Intensity-dependent Rabi model: which of two sectors lies lower

A doublet (σz = ±1, σ₊ = σ₋† = |↑⟩⟨↓|) couples to an untruncated oscillator a. In units of a's quantum,
H = a†a + 2.5σz + 0.2(a√(a†a) + √(a†a)a†)(σ₊ + σ₋).
E₁ is the lowest energy among the states that H connects to |0,↓⟩ (no quanta), and E₂ the same for |0,↑⟩. Enclose E₂ − E₁.

Bounds are rounded outwards (lower ones down, upper ones up), and pivots are rounded down. Gaps come from the printed numbers.

First sector. a√(a†a)σ₊ annihilates |0,↓⟩, and √(a†a)a†σ₊ and √(a†a)a†σ₋ alternately generate |0,↓⟩, |1,↑⟩, |2,↓⟩, |3,↑⟩, |4,↓⟩, …. In this chain d(n) = ⟨n|H|n⟩ and β(n) = ⟨n−1|H|n⟩², counting sites from 0.
|2j,↓⟩: d(2j) = 2j − 2.5, β(2j) = 0.04(2j)².
|2j+1,↑⟩: d(2j+1) = (2j+1) + 2.5 = 2j + 3.5, β(2j+1) = 0.04(2j+1)².
Thus d = −2.5, 3.5, −0.5, 5.5, 1.5, 7.5, 3.5, 9.5, … and β = 0, 0.04, 0.16, 0.36, 0.64, 1, 1.44, 1.96, ….

Second sector. a√(a†a)σ₋ annihilates |0,↑⟩, and √(a†a)a†σ₋ and √(a†a)a†σ₊ alternately generate |0,↑⟩, |1,↓⟩, |2,↑⟩, |3,↓⟩, |4,↑⟩, ….
|2j,↑⟩: d(2j) = 2j + 2.5, β(2j) = 0.04(2j)².
|2j+1,↓⟩: d(2j+1) = (2j+1) − 2.5 = 2j − 1.5, β(2j+1) = 0.04(2j+1)².
Thus d = 2.5, −1.5, 4.5, 0.5, 6.5, 2.5, 8.5, 4.5, … and β = 0, 0.04, 0.16, 0.36, 0.64, 1, 1.44, 1.96, ….

In the first sector, ψ = (50, −2) has Σψ² = 2504 and Σdψ² = −6250 + 14 = −6236, and the links subtract 2(100√0.04) ≥ 40, so ⟨H⟩ ≤ (−6236 − 40)/2504 ≤ −2.506. For any weight q > 0, a link can lower the energy by at most qψ(n)² + (β/q)ψ(n−1)², by a completed square. So H ≥ diag R, with R(n) = d(n) − q(n) − β(n+1)/q(n+1) and q(0) = 0. In the second sector, q(2j) = 0.5(2j) and q(2j+1) = 0.5(2j+1) give
R(2j) = 2j + 2.5 − 0.5(2j) − 0.08(2j+1) = 0.84j + 2.42,
R(2j+1) = 2j − 1.5 − 0.5(2j+1) − 0.08(2j+2) = 0.84j − 2.16.
Beyond site 3, R(n) ≥ R(5) = −0.48 ≥ x = −1.538, so there the pivots of H − x, eliminated inwards by p(n) = d(n) − x − β(n+1)/p(n+1), are at least q(n). From q(4) = 2, rounding down:
p(3): 2.038 − 0.64/2 → 1.718
p(2): 6.038 − 0.36/1.718 → 5.828
p(1): 0.038 − 0.16/5.828 → 0.01
p(0): 4.038 − 0.04/0.01 → 0.038
All are positive, so E₂ ≥ −1.538 > −2.506 ≥ E₁.

Conversely, for E₂, ψ = (2, −50, 3, −1) has Σψ² = 2514 and Σdψ² = 10 − 3750 + 40.5 + 0.5 = −3699, and the links subtract 2(100√0.04 + 150√0.16 + 3√0.36) ≥ 163.6, so ⟨H⟩ ≤ (−3699 − 163.6)/2514 ≤ −1.536. For E₁, q(2j) = 0.8(2j) and q(2j+1) = 0.8(2j+1) give
R(2j) = 2j − 2.5 − 0.8(2j) − 0.05(2j+1) = 0.3j − 2.55,
R(2j+1) = 2j + 3.5 − 0.8(2j+1) − 0.05(2j+2) = 0.3j + 2.6.
Beyond site 3, R(n) ≥ R(4) = −1.95 ≥ x = −2.508, and from q(4) = 3.2:
p(3): 8.008 − 0.64/3.2 → 7.808
p(2): 2.008 − 0.36/7.808 → 1.961
p(1): 6.008 − 0.16/1.961 → 5.926
p(0): 0.008 − 0.04/5.926 → 0.001
Hence 0.968 ≤ E₂ − E₁ ≤ −1.536 + 2.508 = 0.972.

With more digits, and the two gaps' sum relative to the splitting of about 0.970:
last site kept | E₁ | E₂ | both gaps/splitting | decided | time
1 | [−2.50678, −2.50665] | [−1.67, −1.50] | 0.18 | yes | 6 ms
2 | [−2.5067561, −2.5067487] | [−1.5376, −1.5364] | 0.0012 | yes | 6 ms
3 | [−2.506750890, −2.506750835] | [−1.53737, −1.53720] | 1.8e-4 | yes | 7 ms
4 | [−2.5067508817, −2.5067508787] | [−1.5372444, −1.5372425] | 2.0e-6 | yes | 7 ms
So 0.9695064 ≤ E₂ − E₁ ≤ 0.9695084 from the last row, against 1 without the coupling. The last row's upper states have ⟨a†a⟩ ≈ 0.00123 and ⟨σz⟩ ≈ −0.998, against ⟨a†a⟩ ≈ 1.00 and ⟨σz⟩ ≈ −0.986 (uncertified).

With the couplings scaled by λ:
λ | E₂ − E₁
0.25 | [0.998, 0.999]
0.5 | [0.992, 0.993]
0.75 | [0.982, 0.983]
1 | [0.969, 0.970]
1.25 | [0.951, 0.952]
1.5 | [0.929, 0.930]
2 | [0.870, 0.871]